Bazley's bounds for two charged anyons with statistics parameter 1/3 in a trap

Two anyons in a plane gain the phase exp(iπα), α = 1/3, on exchange, and their wavefunction vanishes at contact. They have H = ½(p₁² + p₂² + r₁² + r₂²) + V in oscillator units, with V = 3/r at distance r. E is the second level with relative angular momentum −2 + α and an unexcited centre of mass.

Bounds are rounded outwards (lower ones down, upper ones up). Gaps and other percentages come from the printed numbers.

Write the state as f(r) times the free r^(5/3) exp(−r²/4). On f, H = 11/3 + K + V, and means ⟨…⟩ have the weight r^(13/3) exp(−r²/2). Here Krᵏ = k rᵏ − k(k + 10/3) rᵏ⁻², so Kr² = −32/3 + 2r² and Kr⁴ = −(88/3)r² + 4r⁴. ⟨Krᵏ⟩ = 0 and ⟨r⟩ = μ = √2 Γ(19/6)/Γ(8/3) ≈ 2.204228 give ⟨r⁻¹⟩ = (3/13)μ, ⟨r²⟩ = 16/3, ⟨r³⟩ = (19/3)μ, ⟨r⁴⟩ = 352/9, ⟨r⁵⟩ = (475/9)μ, ⟨r⁶⟩ = 9856/27, ⟨r⁷⟩ = (14725/27)μ, ⟨r⁸⟩ = 335104/81 and ⟨r⁹⟩ = (544825/81)μ.

K has eigenfunctions f₀ = 1, f₁ = 1 − (3/16)r² and f₂ = 1 − (3/8)r² + (9/352)r⁴, at 0, 2 and 4, and ⟨f₁²⟩ = ⟨1 − (3/8)r² + (9/256)r⁴⟩ = 1 − 2 + 11/8 = 3/8 and ⟨f₂²⟩ = ⟨1 − (3/4)r² + (135/704)r⁴ − (27/1408)r⁶ + (81/123904)r⁸⟩ = 1 − 4 + 15/2 − 7 + 119/44 = 9/44. If P projects on the first n, Schwarz's inequality gives Bazley's V ≥ P(PV⁻¹P)⁻¹P. K plus this smaller operator is an n × n matrix with all other levels untouched, so its levels are lower bounds. V⁻¹ = r/3 needs
⟨f₀|r|f₀⟩ = ⟨r⟩ = μ
⟨f₀|r|f₁⟩ = ⟨r − (3/16)r³⟩ = μ − (19/16)μ = −(3/16)μ
⟨f₁|r|f₁⟩ = ⟨r − (3/8)r³ + (9/256)r⁵⟩ = μ − (19/8)μ + (475/256)μ = (123/256)μ
⟨f₀|r|f₂⟩ = ⟨r − (3/8)r³ + (9/352)r⁵⟩ = μ − (19/8)μ + (475/352)μ = −(9/352)μ
⟨f₁|r|f₂⟩ = ⟨r − (9/16)r³ + (135/1408)r⁵ − (27/5632)r⁷⟩ = μ − (57/16)μ + (7125/1408)μ − (14725/5632)μ = −(657/5632)μ
⟨f₂|r|f₂⟩ = ⟨r − (3/4)r³ + (135/704)r⁵ − (27/1408)r⁷ + (81/123904)r⁹⟩ = μ − (19/4)μ + (7125/704)μ − (14725/1408)μ + (544825/123904)μ = (38385/123904)μ.
Normalized, V⁻¹ ≈ [[0.7347, −0.2250, −0.04154], [−0.2250, 0.9414, −0.3095], [−0.04154, −0.3095, 1.113]], which is inverted before rounding.
For n = 2, inverting and adding K gives [[1.4685, 0.3509], [0.3509, 3.1461]], with second eigenvalue 2.3073 + √(0.8388² + 0.3509²) ≈ 3.217 < 4, so E − 11/3 ≥ 3.216.
For n = 3, inverting and adding K gives [[1.4975, 0.4141, 0.1711], [0.4141, 3.2837, 0.3724], [0.1711, 0.3724, 5.0086]], with second eigenvalue 3.282 < 6, so E − 11/3 ≥ 3.282.

From above, ⟨1/r − (3/16)r⟩ = (3/13)μ − (3/16)μ = (9/208)μ and ⟨1/r − (3/8)r + (9/256)r³⟩ = (3/13)μ − (3/8)μ + (57/256)μ = (261/3328)μ give the Ritz matrix [[1.526, 0.467], [0.467, 3.383]], with second eigenvalue 2.4545 + √(0.9285² + 0.467²) ≈ 3.494. Here are the bounds on E − 11/3, with gaps relative to V's shift of this level, about 1.31.
n | lower | upper | gap
2 | 3.216 | 3.494 | 21%
3 | 3.282 | 3.322 | 3.1%
4 | 3.295 | 3.313 | 1.4%
8 | 3.3054 | 3.3086 | 0.24%
16 | 3.30747 | 3.30811 | 0.049%
32 | 3.30791 | 3.30805 | 0.011%
The last step divides the gap by 0.049/0.011 ≈ 4.5 ≈ 2^2.2, and 87% of the rest is the lower bound's, measured from the middle of the final enclosure. Even functions miss the cusp f′(0)/f(0) = 9/13. Inner projections and Rayleigh–Ritz on 6 powers of r, odd ones included (20 ms), give 3.3080316654 ≤ E − 11/3 ≤ 3.3080316743. Altogether 6.9746983320 ≤ E ≤ 6.9746983410.